Lower bounds from spin-reflection positivity for a C₁₁H₁₁ non-Kekulé triradical with one hexagon in the Pariser–Parr–Pople model

The molecule is C₁₁H₁₁, with the SMILES [CH2]c1cc([CH2])c(C=C)c([CH2])c1. Its 11 carbons, numbered in that order, have one π orbital each, and the 11 bonds are 1–2–3–4–5, 6–7–8, 9–10, 2–11, 4–6, 6–9 and 9–11. The Hamiltonian is H = −t Σ hᵢⱼ + U Σ nᵢ↑nᵢ↓ + Σ Vᵢⱼ(nᵢ − 1)(nⱼ − 1), where hᵢⱼ = Σσ (c†ᵢσ cⱼσ + h.c.) hops along a bond. Here t = 2.4 eV and U = 11.13 eV. The geometry is idealized as flat, with bonds of 1.4 Å, regular rings, radial bonds from the rings and 120° angles in the chains; 9–6–7–8 is trans. The last sum has each pair of atoms once. At r Å apart, Vᵢⱼ is the Mataga–Nishimoto form U/(1 + Ur/14.4) rounded to 0.01 eV, which at the shortest distances gives 5.35 eV at 1.40 Å, 3.87 eV at 2.425 Å and 3.52 eV at 2.80 Å.

E(M) is the lowest energy of this finite lattice model with 11 π electrons and Sᶻ = M, that is, with total spin at least M. We certify these energies and the spin gap.

Bounds are rounded outwards (lower ones down, upper ones up), unless marked ≈. Differences and percentages come from the printed numbers, and errors marked < are rounded up.

Atoms 1, 3, 5, 6, 8, 10 and 11 form one sublattice, against four in the other, and we start from half the difference, M = 3/2. Exchange particles and holes for the down spins, with a sign on one sublattice. A state becomes a 330×330 matrix W, indexed by the occupations a of seven up electrons and b of seven down holes. H acts as L(W) = TW + WT + D∘W, where T is the spinless hopping, ∘ multiplies entries, and D(a, b) = ½Σᵢⱼ Vᵢⱼ(aᵢ − bᵢ)(aⱼ − bⱼ) with Vᵢᵢ = 11.13 eV. Moving one electron from atom 1 to 2 costs D = 11.13 − 5.35 = 5.78 eV. The matrix V has no eigenvalue below 4.47 eV, so the cross term −a·Vb is minus a Gram matrix.

Replacing a Hermitian W by |W| can't raise that term and changes no other, so some lowest state has W₀ ⪰ 0 (Lieb). If W ≻ 0 and L(W) ⪰ eW, then E(3/2) tr(W₀W) = tr(W₀L(W)) ≥ e tr(W₀W). This matrix form of Barta's bound needs only 330×330 factorizations for 108,900 amplitudes. The Hückel levels are ±5.584, ±3.859, ±3.394, ±2.400 and 0 (three times) eV. W = 1 has L(W) = 2T, so the lowest seven give e ≈ 2×(−15.237) = −30.474 eV. The best determinant found gives −17.22808 eV and a converged Lanczos vector −18.74519 eV. Errors below are measured from the latter, as shares of the correlation energy between the two, 1.51711 eV.

The matrix exp(−βT) is a projected spin-density-wave state, and multiplying its entries by exp(−gD), a Jastrow factor, keeps it positive (β and g are in 1/eV). With tr W² = 1 and δ = 10⁻⁷ added to the diagonal, the largest e and the Rayleigh quotient bracket E(3/2) (a dash is below −100):

β | g = 0 | g = 0.02 | g = 0.05 | g = 0.07 | g = 0.1
0.15 | [−22.2, −13.2] | [−22.8, −12.4] | [−23.6, −11.2] | [−24.1, −10.3] | [−24.9, −9.0]
0.3 | [−71, −16.5] | [−27.5, −16.4] | [−20.6, −15.9] | [−21.1, −15.3] | [−22.0, −14.1]
0.4 | [–, −16.8] | [−57, −17.1] | [−20.7, −17.1] | [−20.2, −16.8] | [−21.0, −15.9]
0.7 | [–, −16.4] | [–, −17.3] | [−36, −18.11] | [−24.7, −18.28] | [−22.1, −18.01]
1.5 | [–, −15.6] | [–, −16.7] | [−62, −17.91] | [−49, −18.30] | [−38, −18.37]
3 | [–, −15.5] | [–, −16.6] | [–, −17.83] | [–, −18.24] | [–, −18.34]

The best lower bound here, at β = 0.4 and g = 0.07, errs by 96%, and the best upper bound, at β = 1.5 and g = 0.1, by 25%. The latter state's own lower bound is worse than that of W = 1. Lanczos vectors grown from W = 1 needn't be positive, so δ is tuned for their lower bounds.

steps | least eigenvalue of W | δ | E(3/2) ≥ | error | E(3/2) ≤ | error
4 | −0.04 | 0.1 | −23.05 | 284% | −15.188 | 234%
8 | −0.01 | 0.1 | −21.51 | 182% | −18.243 | 33%
12 | −0.005 | 0.1 | −23.82 | 335% | −18.721 | 1.6%
16 | −5×10⁻⁴ | 0.003 | −20.46 | 113% | −18.7436 | 0.10%
24 | −3×10⁻⁵ | 3×10⁻⁴ | −19.06 | 21% | −18.74517 | 0.0013%
32 | 7×10⁻⁶ | 10⁻⁵ | −18.7546 | 0.62% | −18.74519 | <0.0007%

After 83 Lanczos steps, W's eigenvalues begin 0.902, 0.221, 0.153, 0.139 and 0.136. With δ = 10⁻⁹ it proves −18.74520 ≤ E(3/2) ≤ −18.74519 eV, in 1.3 s. Other sectors go the same way.

M | size of W | free electrons | E(M) ≥ | E(M) ≤ | E(M) − E(M − 1)
1/2 | 462 | −30.474 | −18.7452 | −18.7451 | –
3/2 | 330 | −30.474 | −18.7452 | −18.7451 | [−0.0001, 0.0001]
5/2 | 165 | −25.674 | −15.6747 | −15.6746 | [3.0704, 3.0706]
7/2 | 55 | −18.886 | −11.5385 | −11.5384 | [4.1361, 4.1363]
9/2 | 11 | −11.168 | −6.5218 | −6.5217 | [5.0166, 5.0168]
11/2 | 1 | 0.000 | 0.0000 | 0.0000 | [6.5217, 6.5218]

So E(3/2) belongs to a quartet, no state lies more than 0.0001 eV below it, and the lowest state of higher spin is 3.0704 to 3.0706 eV above it, against 4.800 eV for free electrons.